A trapped atom with Weyl spin–orbit coupling

A spin-½ particle in three continuum dimensions has H = ½p² + ½r² + 2σ·p + 0.1σ·L, with Pauli matrices σ and ħ = m = 1. Enclose E, the third level of total angular momentum J = 1/2.

Bounds, including intermediate ones, are rounded outwards (lower ones down, upper ones up). Relative gaps and percentages come from the printed numbers.

The oscillator states (n, ℓ) in this sector have ℓ = 0 or 1, and energy 2n + ℓ + 3/2. On them σ·L = 0 and −2. The term in σ·p joins (n, 0) to (n, 1), with the squared element 4(n + 3/2), and (n, 1) to (n + 1, 0), with 4(n + 1). The sector is a chain with energies aᵢ and bonds bᵢ from i to i + 1:
i | n, ℓ | aᵢ | bᵢ²
0 | 0, 0 | 1.5 | 6
1 | 0, 1 | 2.3 | 4
2 | 1, 0 | 3.5 | 10
3 | 1, 1 | 4.3 | 8
4 | 2, 0 | 5.5 | 14
5 | 2, 1 | 6.3 | 12
6 | 3, 0 | 7.5 | 18
7 | 3, 1 | 8.3 | 16
8 | 4, 0 | 9.5 | 22
9 | 4, 1 | 10.3 | 20
10 | 5, 0 | 11.5 | 26
11 | 5, 1 | 12.3 | 24
12 | 6, 0 | 13.5 | 30
13 | 6, 1 | 14.3 | 28

Cutting the chain gives upper bounds. For lower bounds, Cauchy–Schwarz trades each bond b of the tail for shifts −w and −b²/w of its two sites. If the tail then stays above ε, there are at most as many levels below ε as negative pivots dᵢ = aᵢ − ε − bᵢ²/dᵢ₊₁.

Keep 6 sites, with w alternating between 3.5 and 3.9 from b₅ on. Site 6 becomes 7.5 − 3.9 − 12/3.5 ≥ 0.1, and site 7 becomes 8.3 − 3.5 − 18/3.9 ≥ 0.1. Every two sites these rise by 0.86 and 0.97. At ε = 0.1:
  d₅ = 6.2 − 3.5 ≈ 2.70
  d₄ = 5.4 − 14/2.70 ≈ 0.215
  d₃ = 4.2 − 8/0.215 ≈ −33.0
  d₂ = 3.4 + 10/33.0 ≈ 3.70
  d₁ = 2.2 − 4/3.70 ≈ 1.12
  d₀ = 1.4 − 6/1.12 ≈ −4.0
With two negative pivots, E ≥ 0.1. The plain cut at ε = 2.4 has
  d₅ = 3.9
  d₄ = 3.1 − 14/3.90 ≈ −0.48974
  d₃ = 1.9 + 8/0.48974 ≈ 18.235
  d₂ = 1.1 − 10/18.235 ≈ 0.5516
  d₁ = −0.1 − 4/0.5516 ≈ −7.35
  d₀ = −0.9 + 6/7.35 ≈ −0.084
With three negative pivots, E ≤ 2.4.

Keep 12 sites, with w alternating between 2.5 and 2.8 from b₁₁ on. Site 12 becomes 13.5 − 2.8 − 24/2.5 ≥ 1.1000, and site 13 becomes 14.3 − 2.5 − 30/2.8 ≥ 1.0857. Every two sites these rise by 0.40 and 0.57. At ε = 0.9720:
  d₁₁ = 11.328 − 2.5 ≈ 8.828
  d₁₀ = 10.528 − 26/8.828 ≈ 7.582825555
  d₉ = 9.328 − 20/7.582825555 ≈ 6.6904607536
  d₈ = 8.528 − 22/6.6904607536 ≈ 5.2397361853
  d₇ = 7.328 − 16/5.2397361853 ≈ 4.274411149
  d₆ = 6.528 − 18/4.274411149 ≈ 2.31689363
  d₅ = 5.328 − 12/2.31689363 ≈ 0.1486513
  d₄ = 4.528 − 14/0.1486513 ≈ −89.6521
  d₃ = 3.328 + 8/89.6521 ≈ 3.4172338
  d₂ = 2.528 − 10/3.4172338 ≈ −0.398344
  d₁ = 1.328 + 4/0.398344 ≈ 11.3696
  d₀ = 0.528 − 6/11.3696 ≈ 0.00028
With two negative pivots, E ≥ 0.9720. The plain cut at ε = 0.9820 has
  d₁₁ = 11.318
  d₁₀ = 10.518 − 26/11.318 ≈ 8.220774342
  d₉ = 9.318 − 20/8.220774342 ≈ 6.885139156
  d₈ = 8.518 − 22/6.885139156 ≈ 5.322712367
  d₇ = 7.318 − 16/5.322712367 ≈ 4.312013785
  d₆ = 6.518 − 18/4.312013785 ≈ 2.343616314
  d₅ = 5.318 − 12/2.343616314 ≈ 0.19770794
  d₄ = 4.518 − 14/0.19770794 ≈ −66.29352
  d₃ = 3.318 + 8/66.29352 ≈ 3.43867544
  d₂ = 2.518 − 10/3.43867544 ≈ −0.390096
  d₁ = 1.318 + 4/0.390096 ≈ 11.5719
  d₀ = 0.518 − 6/11.5719 ≈ −0.00050
With three negative pivots, E ≤ 0.9820.

In exact arithmetic, with gaps relative to the oscillator energy 1:
sites | first w | lower | upper | relative gap | seconds
3 | 3.4 | −1.2 | 5.7 | 6.9 | 0.03
4 | 3 | −0.8 | 4.4 | 5.2 | 0.03
5 | 4.1 | −0.4 | 3.7 | 4.1 | 0.04
6 | 3.5 | 0.1 | 2.4 | 2.3 | 0.03
8 | 3.3 | 0.91 | 1.38 | 0.47 | 0.04
10 | 2.7 | 0.968 | 1.054 | 0.086 | 0.04
12 | 2.5 | 0.9720 | 0.9820 | 0.010 | 0.04
15 | 2.7 | 0.97231 | 0.97246 | 1.5e-4 | 0.04
18 | 2.3 | 0.97231797 | 0.97231871 | 7.4e-7 | 0.04
22 | 2.2 | 0.97231799600 | 0.97231799624 | 2.4e-10 | 0.04

The eigenstate's weights on sites 0 to 11 are about 0.1241, 0.0058, 0.1452, 0.1243, 1.3e-4, 0.0784, 0.1752, 0.1726, 0.1005, 0.0493, 0.0171 and 0.0056, with the rest further along (uncertified). Second-order perturbation theory from site 2 gives 3.5 + 4/1.2 − 10/0.8 ≈ −5.667, which is below the best lower bound by 664% of 1.

The lowest level at four values of J:
J | without σ·p | lower | upper
1/2 | 1.5 | −1.42131 | −1.42130
3/2 | 2.6 | −1.05597 | −1.05596
5/2 | 3.7 | −0.59228 | −0.59227
7/2 | 4.8 | −0.06592 | −0.06591
Of these, J = 1/2 is the lowest.